Bounds on ground-state correlations in the ionic Hubbard model on the sawtooth chain at n = 5/6

Spin-½ electrons move on an infinite one-dimensional lattice with sites A and B in each cell. Each cell's bonds, with the far end's cell offset in brackets, are of two types:
  α (base): A–A(1), with t = 1
  β (teeth): A–B, B–A(1), with t = 1.5
Coordination numbers are 4 for A, and 2 for B.

  H = −Σ_bonds t T_ij + Σ_sites [U d_i + ε n_i],

with T_ij = Σ_σ (c†_iσ c_jσ + h.c.), n_i = n_i↑ + n_i↓ and d_i = n_i↑ n_i↓. Here U = 2; ε = −2 on A; ε = 2 on B. There are n = 5/6 electrons per site, or 5/3 per cell, and e is the ground-state energy per site. What can be proved about ⟨d(A0)⟩ and ⟨n(B0)⟩ and about other local means, in any ground state averaged over the translations and point symmetries of H? Sites are named by position, so B1 is site B of cell 1.

Bounds and proved ranges are rounded outwards (lower ends down, upper ends up). Percentages and ratios come from the printed numbers.

Averaging also over spin rotations changes none of the means bounded here. The state's expectation values (moments) have the given density, and obey four more kinds of constraint. Minimizing and maximizing a mean over all symmetric moments that do so is a semidefinite program, whose dual certifies the range.

Positivity: ⟨O†O⟩ ≥ 0 for every O on one bond, and for all linear combinations of the following. Operators are taken from windows: those of radius 0 to 4, counted in bonds, around the site B0 hold 1, 3, 7, 11 and 15 sites. The largest supplies c_i; b_i. That of radius 1 supplies S_i; {n_i, n_i²}; c_i c_i; c†_i c_j; c_i c_j; ñ_i c_j; S_i c_j; c†_i c_j c_j; S_i S_j; c†_i c_j c_k; S_i b_j; ñ_i ñ_j c_k. Here a pair i, j is a bond; a triple i, j, k is any three connected sites; ñ_i = n_i − 1; b_iσ = (2n_i,−σ − 1)c_iσ; S is the spin. Adjoints and all spin components are included. Positivity is also imposed for all O on the sites A0 B0 A1, B0 A1 B1, A0 A1 B1 and A0 A1 A2. These involve 624 moments and give e ≥ −2.2999.

Energy: a ground state lies below every trial state. Uncorrelated sites, filled at random so as to minimize just the on-site terms, have energy −1. A Hartree–Fock state with no appreciable local spins and about equal densities on equivalent sites gives e ≤ −2.2598. Matrix-product states of bond dimension 16, 40 and 100 give e ≤ −2.2678, −2.2762 and −2.2778. So the moments' energy is held below −2.2778.

Stationarity: ⟨[H, O]⟩ = 0 for every number-conserving O. A search among O of low degree gave 35 independent equations with no new moments, raising the bound to −2.2994. Of four simple examples, the three most violated without stationarity follow. We write P_ij = c†_i↑ c†_i↓ c_j↓ c_j↑ + h.c., X_ij = Σ_σ (c†_iσ c_jσ + h.c.) n_i,−σ, Y_ij = Σ_σ (c†_iσ c_jσ + h.c.)(n_i,−σ − n_j,−σ)², S_ij = ½ c†_i σ c_j + h.c. (σ being the Pauli matrices) and R_kij = c†_k↑ c†_k↓ (c_i↓ c_j↑ + c_j↓ c_i↑) + h.c.
O = Σ_σ n_i,−σ c†_iσ c_jσ − h.c., with i = A1, j = B1, gives after merging equivalent terms
  6⟨d(A1)⟩ − 1.5⟨n(A1) n(B1)⟩ + 6⟨S(A1)·S(B1)⟩ + 3⟨P(A1,B1)⟩ − 3⟨X(A1,B1)⟩ − ⟨X(B1,A1)⟩ + ⟨Y(A1,B1)⟩ + 1.5⟨X(A1,A2)⟩ − 0.5⟨n(A1) T(B1,A2)⟩ + 2⟨S(A1)·S(B1,A2)⟩ + ⟨R(A1,B1,A2)⟩ − 0.5⟨n(A1) T(A0,B1)⟩ + 2⟨S(A1)·S(A0,B1)⟩ + ⟨R(A1,A0,B1)⟩ − 0.75⟨n(A1) T(B0,B1)⟩ + 3⟨S(A1)·S(B0,B1)⟩ + 1.5⟨R(A1,B0,B1)⟩ = 0.
Without stationarity, the moments found at the lowest and highest ⟨d(A0)⟩ make it −0.87 and 0.79.
O = Σ_σ c†_iσ c_jσ − h.c., with i = B1, j = A1, gives after merging equivalent terms
  −3⟨n(A1)⟩ + 3⟨n(B1)⟩ + 5⟨T(A1,B1)⟩ − 2⟨X(A1,B1)⟩ + 2⟨X(B1,A1)⟩ − 1.5⟨T(A1,A2)⟩ + ⟨T(A0,B1)⟩ + 1.5⟨T(B0,B1)⟩ = 0.
From the best trial state's unrounded means these terms are about −3.97, 1.03, 4.88, −1.33, 0.29, −0.79, −0.26 and 0.15, which cancel to two decimals. Without stationarity, the moments found at the lowest and highest ⟨d(A0)⟩ make it 0.86 and −0.79.
O = Σ_σ n_i,−σ c†_iσ c_jσ − h.c., with i = A2, j = A1, gives after merging equivalent terms
  4⟨d(A1)⟩ + 1.5⟨X(A1,B1)⟩ − ⟨n(A1) n(A2)⟩ + 4⟨S(A1)·S(A2)⟩ + 2⟨P(A1,A2)⟩ + ⟨Y(A1,A2)⟩ + 1.5⟨X(A1,B2)⟩ + ⟨X(A0,A2)⟩ − 0.75⟨n(A1) T(B1,A2)⟩ + 3⟨S(A1)·S(B1,A2)⟩ + 1.5⟨R(A1,B1,A2)⟩ − 0.75⟨n(A2) T(A1,B2)⟩ + 3⟨S(A2)·S(A1,B2)⟩ + 1.5⟨R(A2,A1,B2)⟩ − 0.5⟨n(A2) T(A1,A3)⟩ + 2⟨S(A2)·S(A1,A3)⟩ + ⟨R(A2,A1,A3)⟩ = 0.
Without stationarity, the moments found at the lowest and highest ⟨d(A0)⟩ make it −0.11 and 0.12.

Stability: the state is a ground state of H − μN for some chemical potential μ, so ⟨O†[H − μN, O]⟩ ≥ 0. This is imposed for linear combinations of one-site operators from the window of radius 1. Since μ is unknown, they have to conserve N. For Hermitian O it is the sum rule ⟨[O, [H, O]]⟩ ≥ 0:
  O = d(A0) gives 3⟨X(A0,B0)⟩ + 2⟨X(A0,A1)⟩ ≥ 0;
  O = n(A0) gives 3⟨T(A0,B0)⟩ + 2⟨T(A0,A1)⟩ ≥ 0.

The table has the proved ranges as constraints are added, and then as some are weakened again.
constraints | ⟨d(A0)⟩ | ⟨n(B0)⟩ | seconds
single bonds and energy | 0.0211 to 0.7356 | 0.0635 to 1.0471 | <0.1
positivity and energy | 0.3256 to 0.4685 | 0.2589 to 0.4415 | 3
+ stationarity | 0.3814 to 0.4281 | 0.3204 to 0.3680 | 3
+ stability | 0.3814 to 0.4281 | 0.3204 to 0.3680 | 3
all four, with the mean-field ceiling −2.2598 | 0.3702 to 0.4396 | 0.3136 to 0.3835 | 2
no energy ceiling | 0.0000 to 0.5709 | 0.2658 to 1.1727 | 2
no energy ceiling and no stability | 0.0000 to 0.5711 | 0.2658 to 1.5420 | 2
For ⟨d(A0)⟩, stationarity narrows the range by 67%. With no ceiling it is 12 times as wide. For ⟨n(B0)⟩, stationarity narrows the range by 74%. With no ceiling it is 19 times as wide, and there stability cuts 29% of the range.

With all constraints, the proved ranges are these, beside uncertified values.
mean | bonds apart | proved range | best trial state | mean field
⟨n(B0)⟩ | 0 | 0.3204 to 0.3680 | 0.3429 | 0.3342
⟨n(A0)⟩ | 0 | 1.298 to 1.347 | 1.324 | 1.333
⟨d(A0)⟩ | 0 | 0.3814 to 0.4281 | 0.4113 | 0.4439
⟨d(B0)⟩ | 0 | 0.016 to 0.030 | 0.020 | 0.028
⟨T(A0,B0)⟩ | 1 | 0.958 to 0.988 | 0.977 | 0.977
⟨T(A0,A1)⟩ | 1 | 0.464 to 0.588 | 0.527 | 0.535
⟨S(A0)·S(A1)⟩ | 1 | −0.066 to 0.042 | −0.024 | −0.027
⟨S(A0)·S(B0)⟩ | 1 | −0.127 to −0.089 | −0.103 | −0.090
⟨n(A0) n(B0)⟩ | 1 | 0.306 to 0.386 | 0.347 | 0.326
⟨n(A0) n(A1)⟩ | 1 | 1.615 to 1.780 | 1.716 | 1.740
⟨P(A0,B0)⟩ | 1 | 0.078 to 0.113 | 0.095 | 0.119
⟨P(A0,A1)⟩ | 1 | −0.037 to 0.062 | 0.021 | 0.036

The sign of the spin correlation is antiferromagnetic for ⟨S(A0)·S(B0)⟩, and left open for ⟨S(A0)·S(A1)⟩. The ranges prove, for instance, ⟨n(A0)⟩ > ⟨n(B0)⟩, ⟨d(A0)⟩ > ⟨d(B0)⟩, ⟨T(A0,B0)⟩ > ⟨T(A0,A1)⟩ and ⟨S(A0)·S(A1)⟩ > ⟨S(A0)·S(B0)⟩. They exclude the mean-field value of ⟨d(A0)⟩ and ⟨P(A0,B0)⟩. The energy itself is known to 1.7% of the 1.2778 gained over the uncorrelated sites: −2.2994 ≤ e ≤ −2.2778.